Entropy of a four-state model with anisotropic exclusions on the square lattice

Each site of the infinite square lattice is in one of the states a, b, c, d. Neighbours along x may not form the pairs bb, bd, cc, cd or dd, and neighbours along y may not form the pairs aa, bb or cc, in either order. All allowed configurations have weight 1. Bound κ = lim Z^(1/N), where Z sums these weights on a rectangle of N sites with free boundaries. The entropy per site is ln κ.

Bounds are rounded outwards (lower ones down, upper ones up), and the gaps between them come from the printed numbers.

Let λₙ and μₙ be the growth factors of Z per row on an open strip and on a cylinder, with rows of n sites along x. Building Z column by column instead uses a matrix S that is symmetric, because the weights are mirror symmetric. Rayleigh's principle for S, with half of a strip as trial vector, gives κ^(n−m) ≥ λₙ/λₘ for odd m < n, and tr Sⁿ gives κⁿ ≤ μₙ for even n (Calkin–Wilf).

Each growth factor is the top eigenvalue of a transfer matrix T. Rows equivalent under spatial symmetry or exchanging b with c form one class. Entry (i, j) sums the weights of all rows of class j that can follow one of class i. Rows that are forbidden, or that nothing can follow, are left out.

Strip of 1, on a, b, d: T = [0 2 1; 1 1 1; 1 2 1] has the characteristic factor x² − 3x − 1, so λ₁ = (3 + √13)/2 ≈ 3.3028.
Strip of 2, on aa, ab, ad, bc: T = [0 0 0 2; 0 2 1 1; 0 2 1 2; 1 2 2 1] has the characteristic factor x² − 3x − 8, so λ₂ = (3 + √41)/2 ≈ 4.7016. Closing it changes nothing, so μ₂ = λ₂.
Strip of 3, on aaa, aab, aad, aba, abc, ada, bab, bac, bad, bcb, dad: T = [0 0 0 0 0 0 0 0 0 2 0; 0 0 0 0 2 0 0 0 0 1 0; 0 0 0 0 2 0 0 0 0 2 0; 0 0 0 0 0 0 2 2 4 1 1; 0 2 1 0 1 0 1 1 3 1 1; 0 0 0 0 0 0 2 2 4 2 1; 0 0 0 2 2 1 0 0 0 1 0; 0 0 0 2 2 1 0 0 0 0 0; 0 0 0 2 3 1 0 0 0 1 0; 1 2 2 1 2 1 1 0 2 1 1; 0 0 0 2 4 1 0 0 0 2 0] maps (4, 5, 7, 13, 13, 15, 10, 8, 11, 17, 15) to (34, 43, 60, 112, 113, 129, 84, 67, 97, 146, 127), so 67/8 ≤ λ₃ ≤ 97/11. Numerically, λ₃ ≈ 8.6224.
Cylinder of 3, on aab, aad, abc: T = [0 0 2; 0 0 2; 2 1 2] has the characteristic factor x² − 2x − 6, so μ₃ = 1 + √7 ≈ 3.6458.
Cylinder of 4, on aaaa, aaab, aaad, aabc, abab, abac, abad, abcb, adad, bcbc: T = [0 0 0 0 0 0 0 0 0 2; 0 0 0 0 0 0 0 2 0 1; 0 0 0 0 0 0 0 2 0 2; 0 0 0 2 0 0 0 2 0 1; 0 0 0 0 2 2 4 2 1 1; 0 0 0 0 2 2 4 2 1 0; 0 0 0 0 2 2 4 3 1 1; 0 2 1 2 1 1 3 3 1 1; 0 0 0 0 2 2 4 4 1 2; 1 4 4 4 2 0 4 4 2 1] maps (4, 5, 7, 6, 18, 16, 20, 18, 23, 26) to (52, 62, 88, 74, 233, 207, 251, 226, 295, 336), so 74/6 ≤ μ₄ ≤ 52/4. Numerically, μ₄ ≈ 12.699.

Each eigenvalue lies between a Rayleigh quotient and the largest ratio (Tv)ᵢ/vᵢ of a positive vector (Collatz–Wielandt), and what follows uses those enclosures unrounded, or the exact values. The table takes the best m, and gives the least gap so far in ln κ over the entropy, Δ ≈ 0.61 per site. The time at n = 5 includes finding μ₅.
n | m | κ ≥ | κ ≤ | gap/Δ | time
2 | 1 | 1.4235 | 2.1684 | 69% | <0.01 s
3 | 1 | 1.6157 | – | 48% | <0.01 s
4 | 3 | 1.7988 | 1.8878 | 7.9% | 0.01 s
5 | 3 | 1.8074 | – | 7.1% | 0.02 s
6 | 5 | 1.8186 | 1.8494 | 2.8% | 0.1 s
7 | 5 | 1.8206 | – | 2.6% | 0.1 s
8 | 7 | 1.8249 | 1.8402 | 1.4% | 2 s
9 | 7 | 1.8259 | – | 1.3% | 3 s

Parity matters here: μ₃^(1/3) = 1.539 is below κ. The trial vector may also weight the states a, b, c, d along each side of the strip: (6, 2, 2, 1) lifts √(λ₃/λ₁) from 1.6157 to 1.7891, and (30, 1, 1, 1) lifts √(λ₅/λ₃) from 1.8074 to 1.8282. Strips and cylinders with rows along y give 1.814 ≤ κ ≤ 1.849 up to n = 6.

Altogether 1.8282 ≤ κ ≤ 1.8402, so 0.6033 ≤ ln κ ≤ 0.6099. With activities exp(∓0.2) for state a, μ₈ gives κ ≤ 1.6956 and κ ≤ 2.0076. By convexity, with κ ≥ 1.8282, its share ρ of the sites obeys 0.376 ≤ ρ ≤ 0.469.